Onsager's bound for 60 line charges in a round harmonic trap

60 classical line charges (or point vortices) move in a plane, each of charge q = 1. A pair at distance r has the energy −qq′ ln r, and the trap gives each particle ρ²/2, where ρ is its distance from the centre. Enclose the lowest energy E₀.

Bounds are rounded outwards (lower ones down, upper ones up). Gaps come from the printed bounds.

Onsager's idea is to smear each charge over a disc of radius a. By Newton's theorem that can only lower the repulsions, and it adds the self-energy q²(1/8 − ½ ln a). The result is a charged fluid, whose energy is convex in its density, so it can't lie below the fluid's equilibrium.

The fluid. A layer that encloses the charge y balances at ρ² = y, and adds (y/2)(1 − ln y) per unit charge, whose integral is y²(3/8 − ¼ ln y). Here y runs from 0 to 60, so ρ runs from 0 to 7.746 and the energy is −2334.9101.

Smearing also raises a particle's trap energy by (1/4)qa². The two costs are least at a² = q, when the disc has the fluid's density, and then total q²(3/8 − ½ ln a). So a = 1, and with the unrounded a each particle costs 0.375. Subtracting 22.5000 gives E₀ ≥ −2357.411.

The best of 300 numerical descents gives −2357.411 ≤ E₀ ≤ −2357.156. Its particles lie at these ρ:
fluid | crystal | 2a | median distance to the nearest particle
0.00–7.75 | 1 at 0.02, 6 at 1.87–1.91, 12 at 3.38–3.71, 18 at 5.13–5.44, 23 at 6.88–7.00 | 2.00 | 1.77

Overlapping discs account for 13.7% of the gap (uncertified, from unrounded values): 121 pairs within 2.00, the closest at 1.64. The rest is the smeared crystal's energy above the fluid's. Relative to Σq² = 60, the gap is 0.43%. Other shapes, each at its best size, do no better:
smearing | lower bound | gap
hollow rings | −2360.31 | 5.3%
Gaussian clouds | −2358.57 | 2.4%